The mixture A₂B in a two-dimensional trap, with Gaussian forces

Two bosons A of mass 2 and one particle B of mass 1 move in ℝ², each with p²/2m + ½mx² (ħ = ω = 1). A pair at distance r has V = exp(−r²/2.25) for AA and V = 2 exp(−r²/2.25) for AB. E is the ground-state energy.

Bounds, including those on the pairs' levels, are rounded outwards (lower ones down, upper ones up). The gap and its percentage come from the printed numbers.

The total mass is 4 + 1 = 5. Post's identity makes H − 1 a sum of pair terms ½wp² + ½kr² + V, with k = mm′/5 and w = (m + m′)²/(5mm′). Bazley's projection certifies their levels.
pair | number | k | w | √(wk) | first order | level ≥
AA | 1 | 4/5 | 4/5 | 0.8000 | 0.8000 + 0.6923 | 1.4581
AB | 2 | 2/5 | 9/10 | 0.6000 | 0.6000 + 1.2000 | 1.5381
So E ≥ 1 + 1.4581 + 2 × 1.5381 = 5.5343.

The internal kinetic energy of A₂ can be reshared, since any normalized mix of pᵢ − P/N, pⱼ − P′/N′ and two species' relative momentum is conjugate to r, with P and P′ their total momenta. A share s from N bosons of total mass M gives like pairs w = 4s/M, and n unlike pairs √w = Σ√(s(N − 1)²/Mn) + √((M + M′)²/5MM′n). A gives 0.87 (was 4/5) to AA and 0.13 (was 1/5) to AB (0.24 s to optimize).
pair | w, rounded down | √(wk) | first order | level ≥
AA | 0.87 × 1 ≥ 0.87000 | 0.8343 | 0.8343 + 0.6833 | 1.4838
AB | [√(0.13 × 1/8) + √(5/8)]² ≥ 0.84280 | 0.5806 | 0.5806 + 1.2157 | 1.5266
Now E ≥ 1 + 1.4838 + 2 × 1.5266 = 5.5370.

From above take exp(−½Σar²), with a = 0.62 for AA and 0.18 for AB. A pair has ⟨r²⟩ = R and ⟨exp(−r²/2.25)⟩ = (1 + R/2.25)^(−1), where R is its resistance in a network of conductances a. Modes within A have stiffness 2 × 0.62 + 1 × 0.18 = 1.42. Energies are rounded up.
pair | R | (1/2)a(1/m + 1/m′) | (1/2)kR | ⟨V⟩ | all such pairs
AA | 2/1.42 ≈ 1.4085 | 0.3100 | 0.5634 | 0.6151 | 1.4885
AB | (1/2)/1.42 + 1/0.3600 ≈ 3.130 | 0.1350 | 0.6260 | 0.8365 | 3.1950
With the centre of mass, E ≤ 5.6835.

So 5.5370 ≤ E ≤ 5.6835. The gap 0.1465 is 6.4% of the trial state's Σ|⟨V⟩| = 2.29, and resharing gained little. Gaussians of the unrounded widths overshoot the reshared levels by totals of 0.0035 for AA and 0.1411 for AB, leaving 0.0019 for the trial state's extra kinetic energy and rounding.

Changing only AB gives:
V for AB | A's share to AB | Post | reshared | upper
−2 exp(−r²/2.25) | 0.63 | 0.945 | 1.042 | 1.053
exp(−r²/2.25) | 0.17 | 4.737 | 4.738 | 4.763
4 exp(−r²/2.25) | 0.23 | 6.447 | 6.447 | 7.149